Sums of squares for the gap of a 5-state chain with a matrix-product ground state

On an infinite chain with the states |0⟩, |1⟩, |2⟩, |3⟩, |4⟩, Ω has amplitudes ⋯A(s₁)A(s₂)⋯, where
A(0) = [[0,1,0], [0,0,3], [0,0,0]]
A(1) = [[1,0,0], [0,1,0], [0,0,1]]
A(2) = [[0,0,0], [0,0,0], [1,0,0]]
A(3) = [[0,0,0], [1,0,0], [0,−1,0]]
A(4) = [[0,2,0], [0,0,−1], [0,0,0]]
In H = Σhᵢ, each h projects 2 adjacent sites on the kernel of their density matrix in Ω. Bound the bulk gap Δ.

All bounds are rounded outwards (lower ones down, upper ones up). The percentage width comes from the printed bounds, as does the percentage after “at least”, which is rounded down.

The entries of A(s₁)A(s₂) give the 2-site states that occur in Ω:
(1,1): |03⟩ + |11⟩ + 2|43⟩
(1,2): |01⟩ + |10⟩ + 2|14⟩ + 2|41⟩
(1,3): 3|00⟩ − |04⟩ + 6|40⟩ − 2|44⟩
(2,1): 3|02⟩ + |13⟩ + |31⟩ − |42⟩
(2,2): −3|03⟩ + |11⟩ + |30⟩ + 2|34⟩ + |43⟩
(2,3): 3|01⟩ + 3|10⟩ − |14⟩ − |41⟩
(3,1): |12⟩ + |21⟩ − |33⟩
(3,2): −|13⟩ + |20⟩ + 2|24⟩ − |31⟩
(3,3): |11⟩ − 3|30⟩ + |34⟩
They span 9 of 25 dimensions. Products of length 2 span all 3×3 matrices and 3 sites have exactly 9 zero-energy states. So on any longer stretch those differ only by their end indices, and Ω is the infinite chain's only one. The range of h, split into the parts P that it does not mix, is the orthogonal complement, spanned by these orthogonal vectors (squared norms in brackets):
P₁: φ₁ = |22⟩ (1)
P₂: φ₂ = |23⟩ (1)
P₃: φ₃ = |32⟩ (1)
P₄: φ₄ = |00⟩ + |04⟩ + |44⟩ (3); φ₅ = |00⟩ + |04⟩ − |40⟩ − 2|44⟩ (7); φ₆ = 19|00⟩ − 23|04⟩ − 12|40⟩ + 4|44⟩ (1050)
P₅: φ₇ = |01⟩ − |10⟩ (2)
P₆: φ₈ = |13⟩ − |31⟩ (2); φ₉ = |02⟩ − |13⟩ − |24⟩ − |31⟩ + |42⟩ (5); φ₁₀ = |13⟩ + 2|20⟩ + |31⟩ + 2|42⟩ (10); φ₁₁ = |02⟩ + |13⟩ − 6|20⟩ + 4|24⟩ + |31⟩ + 5|42⟩ (80)
P₇: φ₁₂ = 2|03⟩ + |30⟩ + 3|34⟩ − |43⟩ (15); φ₁₃ = |03⟩ + 21|11⟩ + 5|30⟩ − 6|34⟩ − 11|43⟩ (624)
P₈: φ₁₄ = |12⟩ − |21⟩ (2); φ₁₅ = |12⟩ + |21⟩ + 2|33⟩ (6)
P₉: φ₁₆ = |14⟩ − |41⟩ (2)

The transfer map E(X) = ΣA(s)XA(s)ᵀ is [[1,5,0], [1,1,10], [1,1,1]] on X₁₁,X₂₂,X₃₃, [[1,1], [−1,1]] on X₁₂,X₂₃ (likewise transposed) and 1 on X₁₃ (likewise transposed). From (x − 1)²(x − 6)(x² + 3x + 6)(x² − 2x + 2)² = 0 its top eigenvalue is λ = 6, with left eigenvector L = diag(3, 5, 10) and right R = diag(5, 5, 2). The next in modulus is 2.45e^(±0.71πi), so the correlation length is 1.12.

Upper bound. Superpose, with phases zˣ = e^(ikx), the states in which site x has B in place of A, where B(0) = 0, B(1) = 3e₁₁ − 2e₂₂ + 3e₃₃, B(2) = 4e₃₁, B(3) = e₂₁ − e₃₂, B(4) = 0 in matrix units eᵢⱼ. A term of H feels only the copies with B under it, and each φ with N ≠ 0 contributes:
φ | N = ⟨φ|BA + zAB⟩ | tr(N†LNR)/‖φ‖²
φ₇ | (−3−2z)e₁₂ + (6+9z)e₂₃ | 1365/2 + 630 cos k
φ₈ | (−3−2z)e₂₁ + (−2−3z)e₃₂ | 975/2 + 450 cos k
φ₉ | (1+4z)e₂₁ + (−4−z)e₃₂ | 255 + 120 cos k
φ₁₀ | (−1−4z)e₂₁ + (4+z)e₃₂ | 255/2 + 60 cos k
φ₁₁ | (−1−4z)e₂₁ + (4+z)e₃₂ | 255/16 + (15/2) cos k
φ₁₂ | (7−7z)e₂₂ | 490/3 − (490/3) cos k
φ₁₃ | (63+42z)e₁₁ + (−49−56z)e₂₂ + (42+63z)e₃₃ | 42385/78 + (80605/156) cos k
φ₁₄ | (−1+z)e₃₁ | 50 − 50 cos k
φ₁₅ | (5+5z)e₃₁ | 1250/3 + (1250/3) cos k
φ₁₆ | (6+4z)e₁₂ + (2+3z)e₂₃ | 455 + 420 cos k
The sum 3197 + 2408 cos k, over λ²tr(LR) = 2160, is the energy per site: 0.9227 at k = 2π/3. Less their component 11/12 along Ω, copies 0,1,2,3 sites apart overlap by 395/144, −5/144, −85/108, 115/288, and the Fourier sum of all overlaps is the squared norm per site, 775/171. So Δ ≤ 0.204. The single mode Σₓe^(ikx)(Oₓ − ⟨O⟩)Ω with O = |2⟩⟨2| and k = 2π/3 gives 0.433. Optimizing B on 1, 2, 3 sites (36, 180, 900 parameters, 5 s) gives Δ ≤ 0.188, 0.174, 0.173 at k = 35π/48.

Lower bounds. Let εₘ be the least nonzero level of m consecutive terms with open ends. Terms more than 1 apart commute, so their products are ≥ 0, and ‖h‖ ≤ 1. Squaring the block and adding its translates, as Knabe did, then gives Δ ≥ (mεₘ − 1)/(m − 1), which no length below makes positive. More flexibly, a semidefinite program makes Σᵢⱼhᵢhⱼ/(m − |i − j|) − γΣhᵢ/m + Y⊗1 − 1⊗Y ≥ 0 on the block, where Y acts on the excited states of m − 1 terms, within each class of strings that they connect. Over all translates Y cancels and only distant products are missing, so H² ≥ γH and Δ ≥ γ.
m | largest matrix | εₘ ≥ | unknowns in Y | γ | seconds
2 | 25 | 0.0352 | 27 | fails (≈ −0.86) | 0.09
3 | 100 | 0.0933 | 945 | 0.118 | 1

What mattered at m = 3. Each version of that inequality is limited by a worst block state (uncertified), whose products at distance 0, 1, … add up to about the best γ, in units of its energy. With Y = 0 it has 25, 55, 20% of its energy on successive terms, whereas Y forces equal shares.
version | % of its energy in the leading parts of h | products by distance | γ
Y = 0 | P₆: 37, P₅: 23, P₇: 19, P₈: 13, the rest: 8 | 1.000, −1.397, 0.125 | none
no products beyond distance 1 | P₆: 47, P₈: 18, P₅: 13, P₇: 11, the rest: 11 | 1.000, −1.193 | none
full | P₆: 42, P₈: 17, P₅: 15, P₇: 14, the rest: 12 | 1.000, −0.975, 0.094 | 0.118
The best trial state puts ≈0, <1, 1, 3, 21, 30, 19, 16, 10% of its energy in P₁, P₂, P₃, P₄, P₅, P₆, P₇, P₈, P₉.

So 0.118 ≤ Δ ≤ 0.173, a width of 32% of the upper bound. The level ε₃ ≤ 0.0934, with 23, 55, 22% of its energy on successive terms, lies at least 20% below Δ: the ends put it inside the bulk gap. A ring of 6 sites has gap 0.179 (uncertified), but these bounds are for the infinite chain.